Exactly solvable pieces for the mixed-spin (1/2, 2) Heisenberg model on a bond-depleted simple cubic lattice, J = (1, 1, 1)

Spins 1/2 (A sites) and 2 (B sites) sit on an infinite simple cubic lattice with 1/12 of its bonds removed. Its 3D cell has four sites (A1, A2, B1, B2), and B2(−1,0,0) is B2 shifted by (−1,0,0) cells. Each cell's eleven bonds form three symmetry classes:
class 1, J₁ = 1: A1–B2, A1–B2(−1,0,0), A1–B2(0,−1,0), A1–B2(−1,−1,0), A2–B1, A2–B1(1,0,0), A2–B1(0,1,0), A2–B1(1,1,0) (making sheets)
class 2, J₂ = 1: A1–A2(0,0,1) (making dimers)
class 3, J₃ = 1: A1–B1, A2–B2 (making dimers)
H = Σ J Sᵢ·Sⱼ counts each bond once, with ħ = 1. Bound the ground-state energy per site, e.

Decimal bounds are rounded outwards (lower ones down, upper ones up). Gaps and percentages come from the printed numbers.

Let cₖ be the mean of ⟨S·S⟩ over class k. The classes have 2, 1/4 and 1/2 bonds per site, so e = 2c₁ + (1/4)c₂ + (1/2)c₃. An operator inequality on a small piece, averaged over its symmetry copies, constrains c₁, c₂ and c₃ in any state. Minimizing e under such constraints gives a lower bound. A piece's sites are numbered as listed, and a sum of spins shares its letter with its quantum number.

Single bonds allow −3/2 ≤ c₁, c₃ ≤ 1 for spins 1/2 and 2 and −3/4 ≤ c₂ ≤ 1/4 for spins 1/2 and 1/2, so e ≥ −63/16, with the optimum c = (−3/2, −3/4, −3/2).

Stars.
(a) On the five-arm star {A1, B1, B2, B2(−1,0,0), B2(0,−1,0), B2(−1,−1,0)}, K = S₂+…+S₆ and T = S₁+K give S₁·K = (1/2)T(T+1) − (1/2)K(K+1) − 3/8, with minimum −11/2 at (K, T) = (10, 19/2) (next −5 at (9, 17/2), then −9/2 at (8, 15/2)). Its bonds 1–3, 1–4, 1–5, 1–6 (class 1) and 1–2 (class 3) give 4c₁ + c₃ ≥ −11/2, which the last optimum's −15/2 violates.
(b) On the six-arm star {A1, A2(0,0,1), B1, B2, B2(−1,0,0), B2(0,−1,0), B2(−1,−1,0)}, K = S₂+…+S₇ and T = S₁+K give S₁·K = (1/2)T(T+1) − (1/2)K(K+1) − 3/8, with minimum −23/4 at (K, T) = (21/2, 10) (next −21/4 at (19/2, 9), then −19/4 at (17/2, 8)). Its bonds 1–4, 1–5, 1–6, 1–7 (class 1), 1–2 (class 2) and 1–3 (class 3) give 4c₁ + c₂ + c₃ ≥ −23/4, which the last optimum's −33/4 violates.
By (a) and (b), e = (1/4)(4c₁ + c₃) + (1/4)(4c₁ + c₂ + c₃) ≥ −11/8 − 23/16 = −45/16, now at c = (−9/8, −1/4, −1).

Complete multipartite pieces.
(c) On the square {A1, A2, B1, B2} (opposite corners first), K = S₁+S₂, L = S₃+S₄ and T = K+L give K·L = (1/2)T(T+1) − (1/2)L(L+1) − (1/2)K(K+1), with minimum −5 at (K, L, T) = (1, 4, 3) (next −4 at (1, 3, 2)). Its bonds 1–4, 2–3 (class 1) and 1–3, 2–4 (class 3) give 2c₁ + 2c₃ ≥ −5, which the last optimum's −17/4 satisfies.
They gain nothing, as c = (−9/8, −1/4, −1) still satisfies both inequalities kept for these pieces. The other is 4c₁ ≥ −5, from equal weights on the square {A1, A1(1,0,0), B2, B2(0,−1,0)} (opposite corners first).

Trial states give upper bounds.
Put B1 and B2 down and A1 and A2 up, reversing with each step along the third axis. Then 8 of 8, 1 of 1 and 2 of 2 bonds are antiparallel, so c = (−1, −1/4, −1) and e ≤ −41/16 = −2.5625.
On each antiparallel bond, with i up and j down, now apply exp(−2iθ SˣᵢSʸⱼ), and write s = sin θ, u = cos θ. These gates commute, and a partner of spin S shortens a site's mean spin by u^(2S). Summing 2S over a site's partners gives m = 21 (A1, A2) and 5 (B1, B2). With g = uᵐ⁻¹, a gated bond's ⟨S·S⟩ is multiplied by gᵢgⱼ + s(gᵢ + gⱼ):
  c₁ = −u²⁴ − su⁴ − su²⁰
  c₂ = −(1/4)u⁴⁰ − (1/2)su²⁰
  c₃ = −u²⁴ − su⁴ − su²⁰
At s = 0.08, c ≈ (−1.07985, −0.25739, −1.07985) and e ≤ −2.7639.

Each row keeps the pieces above it, except in the last column. Gaps run from the exact fractions above to the −2.7639 of the gated state, relative to its magnitude.
pieces added | inequalities kept for these pieces (the strongest for each left side) | e ≥ | gap | e ≥ from these and single bonds
single bonds | 6 | −3.9375 | 42% | −3.9375
stars | 13 | −2.8125 | 1.8% | −2.8125
complete multipartite pieces | 2 | −2.8125 | 1.8% | −3.3125
The last column also rests on:
  for complete multipartite pieces, e = (1/4)c₂ + (1/4)(2c₁ + 2c₃) + (3/8)(4c₁) ≥ −3/16 − 5/4 − 15/8 = −53/16
Of the inequalities kept in all rows together, eleven aren't printed above, as no bound in the table needs them.

So −2.8125 ≤ e ≤ −2.7639. The gated state leaves slack 0.1008 in (a) and 0.0934 in (b). Multiplied by 1/4 and 1/4, that is 52% and 48% of the gap of 0.0486. With e ≤ −2.7639, single bonds and the lettered inequalities force c₁ ≤ −0.951; −0.445 ≤ c₂ ≤ −0.055; c₃ ≤ 0.695.